A lower bound from overlapping impurity models for a C₁₂H₁₀ hydrocarbon with two squares in the Hubbard model

The molecule is C₁₂H₁₀, with the SMILES C=CC1=CC(C2=CC(=C)C2=C)=C1. Its 12 carbons, numbered in that order, have one π orbital each, and the 13 bonds are 1–2–…–9, 10–11, 3–12, 5–12, 6–10 and 8–10. The Hamiltonian is H = −t Σ hᵢⱼ + U Σ nᵢ↑nᵢ↓, where hᵢⱼ = Σσ (c†ᵢσ cⱼσ + h.c.) hops along a bond. Here t = 1 and U = 1, so energies are in units of t.

We bound E₀, the lowest energy of this finite lattice model with 12 π electrons, by writing H as small impurity models plus free electrons.

Bounds are rounded outwards (lower ones down, upper ones up). Gaps and their percentages come from the printed numbers.

The Hückel levels are ±2.470, ±2.085, ±1.236, ±0.798, ±0.622 and 0 (twice), so 12 free electrons leave an open shell, with two in the two orbitals at 0. The best determinant found, which breaks spin symmetry with |n↑ − n↓| up to 0.56, gives −11.634 and a Lanczos vector of spin 0 over 853,776 determinants gives E₀ ≤ −11.853. The difference, 0.219, serves as the correlation energy.

Let P be the spin-summed density matrix of free electrons at a temperature τ. For τ = 0.2, the best of seven tried for single atoms, the chemical potential is 0.00 and the occupations, each rounded from its full value, are over 1.99 (×3), 1.96, 1.91, 1.00 (×2), 0.09, 0.04 and under 0.01 (×3). In P, atom i is tied to just one other orbital, its bath fᵢ ∝ Σ Pᵢⱼcⱼ over j ≠ i. Since n↑n↓ = 0.5(n − 1)² + 0.5(n − 1), we take from H, for each atom, the two-orbital piece 0.5(nᵢ − 1)² − vΣσ(c†ᵢσfᵢσ + h.c.), with fᵢ normalized. What remains has no interaction, and the lowest energies of all the parts add up to a lower bound, although the fᵢ overlap. A piece's lowest energy is 0.25 − √(0.0625 + 4v²). Below, fᵢ is row i of 100P, rounded and without its smallest entries, for the first of the equivalent atoms; v is tuned; and the slack is the piece's mean in the symmetry-averaged trial state less its bound.

atoms | fᵢ ∝ | v | energy ≥ | slack
1 | 82c₂ − 16c₄ − 16c₁₂ + 13c₆ − 6c₈ − 5c₁₁ | 0.2 | −0.2217 | 0.057
2 | 82c₁ + 51c₃ − 18c₅ + 7c₇ − 6c₉ | 0.59 | −0.9562 | 0.013
3 | 51c₂ + 48c₄ + 48c₁₂ − 22c₆ + 9c₈ + 7c₁₁ | 0.23 | −0.2736 | 0.075
4, 12 | 48c₃ + 46c₅ − 16c₁ − 10c₇ + 8c₉ − 4c₁₀ | 0.12 | −0.0966 | 0.080
5 | 54c₆ + 46c₄ + 46c₁₂ − 18c₂ − 15c₈ − 11c₁₁ | 0.23 | −0.2736 | 0.075
6 | 59c₇ + 54c₅ + 36c₁₀ − 31c₉ − 22c₃ + 13c₁ | 0.37 | −0.5311 | 0.025
7 | 59c₆ + 47c₈ − 38c₁₁ − 10c₄ − 10c₁₂ + 7c₂ | 0.21 | −0.2388 | 0.068
8 | 78c₉ + 47c₇ + 32c₁₀ − 15c₅ + 9c₃ − 6c₁ | 0.69 | −1.1525 | 0.016
9 | 78c₈ − 31c₆ − 15c₁₁ + 8c₄ + 8c₁₂ − 6c₂ | 0.2 | −0.2217 | 0.056
10 | 85c₁₁ + 36c₆ + 32c₈ − 4c₄ − 4c₁₂ | 0.48 | −0.7421 | 0.014
11 | 85c₁₀ − 38c₇ − 15c₉ − 11c₅ + 7c₃ − 5c₁ | 0.33 | −0.4558 | 0.009

The 12 pieces add up to at least −5.2603. H's one-body matrix less theirs has eigenvalues e = ±1.8498, ±1.3016, ±0.4296, ±0.0426, ±0.0038 and 0 (twice), and the remainder is Σ e(n − 1) over those orbitals. With 12 electrons Σ e(n − 1) is at least −7.255, so E₀ ≥ −7.255 − 5.2603 = −12.5153. The 12 pieces' slacks add up to 0.568, which is 86% of the 0.6623 between this and the upper bound.

With P unrounded, τ sets how far the baths reach. A piece can also be a bond with its baths (orthogonalized to it and each other), any one-body terms and tuned shares of U. Each bound is found and verified in about 0.2 s for atoms and 0.8 s for bonds, and gaps are shares of the correlation energy.

τ | neighbours' share of Σ Pᵢⱼ², i ≠ j | E₀ ≥ from 12 atoms | gap | E₀ ≥ from 13 bonds | gap
0.1 | 88% | −12.521 | 305% | −12.200 | 158%
0.2 | 89% | −12.512 | 301% | −12.195 | 156%
0.3 | 92% | −12.520 | 305% | −12.186 | 152%
0.5 | 96% | −12.625 | 353% | −12.187 | 153%
0.7 | 98% | −12.746 | 408% | −12.207 | 162%
1 | 99% | −12.860 | 460% | −12.229 | 172%
2 | 99.9% | −12.987 | 518% | −12.258 | 185%

Without baths, the bounds and gaps are −14.424 (1174%) for atoms, −13.564 (781%) for bonds, −12.969 (510%) for triples and −12.495 (293%) for connected sets of four. At best, −12.186 ≤ E₀ ≤ −11.853. At other U, the best of those temperatures give:

U | best determinant | E₀ ≤ | τ | E₀ ≥ from atoms | gap | τ | E₀ ≥ from bonds | gap
0.5 | −13.018 | −13.074 | 0.1 | −13.418 | 614% | 0.1 | −13.251 | 316%
2 | −9.053 | −9.776 | 0.5 | −11.025 | 173% | 0.7 | −10.288 | 71%
4 | −5.763 | −6.884 | 1 | −8.798 | 171% | 1 | −7.459 | 51%
8 | −3.147 | −4.073 | 2 | −5.831 | 190% | 2 | −4.527 | 49%